A sum of squares for two coupled anharmonic coordinates

(a) A particle in two dimensions has H = −∇² + V with V = x⁴/4 + x²y²/4 + y⁴ − xy/2 + 2y² (ħ²/2m = 1). E₀ is its lowest energy. Enclose E₀ between a sum of squares and a Gaussian.
(b) As in (a), with V = x⁴/4 + x²y² + y⁴ − xy/2 + 2y².
(c) As in (a), with V = x⁴/4 + 9x²y² + y⁴ − xy/2 + 2y².

Bounds are rounded outwards (lower ones down, upper ones up). Gaps and percentages come from the rounded numbers as printed.

(a) For any real vector field W, H = ΣAᵢ†Aᵢ + U with Aᵢ = ∂ᵢ + Wᵢ and U = V + div W − |W|². So E₀ ≥ min U.

W = (2x/3, 2y/3) has div W = 4/3 and |W|² = 4x²/9 + 4y²/9, so
  U = x⁴/4 + x²y²/4 + y⁴ − 4x²/9 − xy/2 + 14y²/9 + 4/3
    = (1/4)(x² − 3y²/2 − 8/9)² + (7/16)(y² − 8/63)² + (xy − 1/4)² + y² + 9673/9072
and E₀ ≥ 9673/9072 > 1.066.

W = (x/2, 3y/2) has div W = 2 and |W|² = x²/4 + 9y²/4, so
  U = x⁴/4 + x²y²/4 + y⁴ − x²/4 − xy/2 − y²/4 + 2
    = (1/4)(x² − y²/2 − 1/2)² + (15/16)(y² − 1/5)² + (1/2)(xy − 1/2)² + 71/40
and E₀ ≥ 71/40 = 1.775.

W = (7x/10 − y/10, 17y/10 − x/10) has div W = 12/5 and |W|² = x²/2 − 12xy/25 + 29y²/10, so
  U = x⁴/4 + x²y²/4 + y⁴ − x²/2 − xy/50 − 9y²/10 + 12/5
    = (1/4)(x² + y²/2 − 51/50)² + (15/16)(y² − 133/375)² + (1/100)(x − y)² + y²/100 + 18956/9375
and E₀ ≥ 18956/9375 > 2.021.

Upper bound. Let ψ² be Gaussian with covariance C = [[α, κ], [κ, β]] and mean 0, so that its kinetic energy is tr C⁻¹/4. Here ⟨V⟩ = 3α²/4 + αβ/4 + κ²/2 + 3β² − κ/2 + 2β. With α = 1/2, β = 1/4 and κ = 0, E₀ ≤ (1/2 + 1) + (3/16 + 1/32 + 3/16 + 1/2) = 77/32 < 2.407.

So 2.021 ≤ E₀ ≤ 2.407, a gap of 16% of the zero-point energy (2.38). Numerically (uncertified) E₀ ≈ 2.3766. On the same scale the lower bounds 1.066, 1.775 and 2.021 miss it by 55%, 25% and 15%, and the upper by 1.3%.

(b) W = (2x/3, 2y/3) has div W = 4/3 and |W|² = 4x²/9 + 4y²/9, so
  U = x⁴/4 + x²y² + y⁴ − 4x²/9 − xy/2 + 14y²/9 + 4/3
    = (1/4)(x² − 8/9)² + (y² + 1/36)² + (xy − 1/4)² + 3y²/2 + 695/648
and E₀ ≥ 695/648 > 1.07.

W = (2x/3, 5y/3) has div W = 7/3 and |W|² = 4x²/9 + 25y²/9, so
  U = x⁴/4 + x²y² + y⁴ − 4x²/9 − xy/2 − 7y²/9 + 7/3
    = (1/4)(x² + y² − 8/9)² + (3/4)(y² − 2/9)² + (1/2)(xy − 1/2)² + 1279/648
and E₀ ≥ 1279/648 > 1.97.

W = (4x/5 − y/10, 9y/5 − x/10) has div W = 13/5 and |W|² = 13x²/20 − 13xy/25 + 13y²/4, so
  U = x⁴/4 + x²y² + y⁴ − 13x²/20 + xy/50 − 5y²/4 + 13/5
    = (1/4)(x² + 29y²/15 − 13/10)² + 59y⁴/900 + (1/30)(xy + 3/10)² + y²/150 + 4349/2000
and E₀ ≥ 4349/2000 > 2.17.

Upper bound. Here ⟨V⟩ = 3α²/4 + αβ + 2κ² + 3β² − κ/2 + 2β. With α = 1/2, β = 1/4 and κ = 0, E₀ ≤ (1/2 + 1) + (3/16 + 1/8 + 3/16 + 1/2) = 5/2 = 2.5.

So 2.17 ≤ E₀ ≤ 2.50, a gap of 13% of the zero-point energy (2.48). Numerically (uncertified) E₀ ≈ 2.478. On the same scale the lower bounds 1.07, 1.97 and 2.17 miss it by 57%, 20% and 12%, and the upper by 0.89%.

(c) W = (x, y) has div W = 2 and |W|² = x² + y², so
  U = x⁴/4 + 9x²y² + y⁴ − x² − xy/2 + y² + 2
    = (1/4)(x² − 2)² + y⁴ + 9(xy − 1/36)² + y² + 143/144
and E₀ ≥ 143/144 > 0.99.

W = (3x/4, 7y/4) has div W = 5/2 and |W|² = 9x²/16 + 49y²/16, so
  U = x⁴/4 + 9x²y² + y⁴ − 9x²/16 − xy/2 − 17y²/16 + 5/2
    = (1/4)(x² + 3y²/2 − 9/8)² + (7/16)(y² − 1/4)² + (33/4)(xy − 1/33)² + 2269/1056
and E₀ ≥ 2269/1056 > 2.14.

Upper bound. Here ⟨V⟩ = 3α²/4 + 9αβ + 18κ² + 3β² − κ/2 + 2β. With α = 2/5, β = 1/5 and κ = 0, E₀ ≤ (5/8 + 5/4) + (3/25 + 18/25 + 3/25 + 2/5) = 647/200 < 3.24.

So 2.14 ≤ E₀ ≤ 3.24, a gap of 35% of the zero-point energy (3.13). Numerically (uncertified) E₀ ≈ 3.134. On the same scale the lower bounds 0.99 and 2.14 miss it by 68% and 32%, and the upper by 3.4%.